7 repelling beads joined by 11 springs

Classical beads a to g move in a plane. Each of the springs ab, ac, ae, ag, bc, be, bg, cd, cg, de, df has the energy r²/2, and each of the 21 pairs of beads adds 1/r, r being their distance. Springs can cross. Enclose the lowest energy E₀.

Bounds are rounded outwards (lower ones down, upper ones up), the best c down, and energies in other dimensions up. Unless stated otherwise, gaps come from the printed bounds, and shares of the gap are rounded so that they add up.

For any w > 0, 1/r ≥ m(w) − wr²/2 with m = (3/2)w^(1/3), and equality at w = 1/r³. Giving each pair a weight w leaves Σ m(w) plus a quadratic form in the positions, with the matrix Ω = L − L(w), where L is the springs' graph Laplacian and L(w) that of the weights. So Ω ⪰ 0 proves E₀ ≥ Σ m(w).

Equal weights. The degrees are 4, 4, 4, 3, 3, 1, 3, and det(λ − L) = λ(λ − 5)(λ⁵ − 17λ⁴ + 108λ³ − 314λ² + 401λ − 161). Its lowest nonzero root, 0.7107, must cover the eigenvalue 7w of L(w), so w = 0.1015 (rounded down) and E₀ ≥ 14.69.

Paths. There are 11, 7, 3 pairs at graph distances D = 1, 2, 3. Try w = c/D³. By Cauchy–Schwarz a pair's r² is at most D times the sum of r² along a shortest path, so it loads each spring there by c/D², shared equally among such paths. The loads, divided by c, are
cd: 1 + (10/3)/4 + 2/9 = 2.0556
df: 1 + 2/4 + 3/9 = 1.8333
de: 1 + (7/3)/4 + 1/9 = 1.6944
ae be: 1 + (4/3)/4 + (1/2)/9 = 1.3889
cg: 1 + 1/4 + 1/9 = 1.3611
ac bc: 1 + (5/6)/4 + (1/2)/9 = 1.2639
ag bg: 1 + (1/2)/4 = 1.125
ab: 1
Loads up to 1 keep Ω ⪰ 0, so c ≈ 0.4865. The unrounded c gives m ≈ 1.1797, 0.5899, 0.3932 and E₀ ≥ 18.28. Testing Ω directly allows c = 0.6002, for 19.61.

Free weights. E is convex in the Gram matrix of the beads, so its minimum in 6 dimensions is easy to find, and its unrounded distances give the best w, here rounded down.
pairs | D | r | w | m | r in 2D
ab | 1 | 0.929 | 1.24 | 1.6115 | 0.73
ac bc | 1 | 1.067 | 0.823 | 1.4057 | 0.81–1.42
ae be | 1 | 1.156 | 0.647 | 1.2974 | 0.96–1.32
ag bg | 1 | 1.050 | 0.863 | 1.4281 | 1.03–1.08
cd | 1 | 1.371 | 0.388 | 1.0940 | 1.42
cg | 1 | 1.106 | 0.738 | 1.3555 | 1.08
de | 1 | 1.257 | 0.503 | 1.1929 | 1.31
df | 1 | 1.240 | 0.524 | 1.2093 | 1.24
ad bd | 2 | 1.943 | 0.136 | 0.7714 | 1.55–2.25
ce | 2 | 1.342 | 0.413 | 1.1171 | 1.55
cf | 2 | 2.536 | 0.0612 | 0.5911 | 2.56
dg | 2 | 2.441 | 0.0687 | 0.6143 | 2.42
ef | 2 | 2.389 | 0.0733 | 0.6278 | 2.42
eg | 2 | 1.951 | 0.134 | 0.7676 | 2.03
af bf | 3 | 3.161 | 0.0316 | 0.4742 | 2.79–3.49
fg | 3 | 3.638 | 0.0207 | 0.4119 | 3.62
Ω has the diagonal 0.259, 0.259, 0.754, 1.244, 0.583, 0.258, 0.313, and exact elimination finds only the positive pivots 0.259, 0.04, 0.628, 0.747, 0.002, 0.0008. So E₀ ≥ 21.34. Weights of 14 digits (<0.01 s) give 21.35, and with the best of 150 descents in 2D,
21.35 ≤ E₀ ≤ 21.85.

Relative to the upper bound, the gap is 33% with equal weights, 16% with paths, 10% with the best c and 2.3% with free weights. The relaxed optimum spans 3 dimensions (numerically), with Σx² = 9.49, 1.33, 0.431 along its principal axes. The trial has Σx² = 9.66, 1.75. Of the gap, from unrounded values, 0.6% is the quadratic form Ω, and the tangents lose 99.4%, led by the rows of ac (47.3%), ab (17.6%) and ae (14.1%). The best energies found in 1D (24.16) and in 3D (21.36) obey the same bound.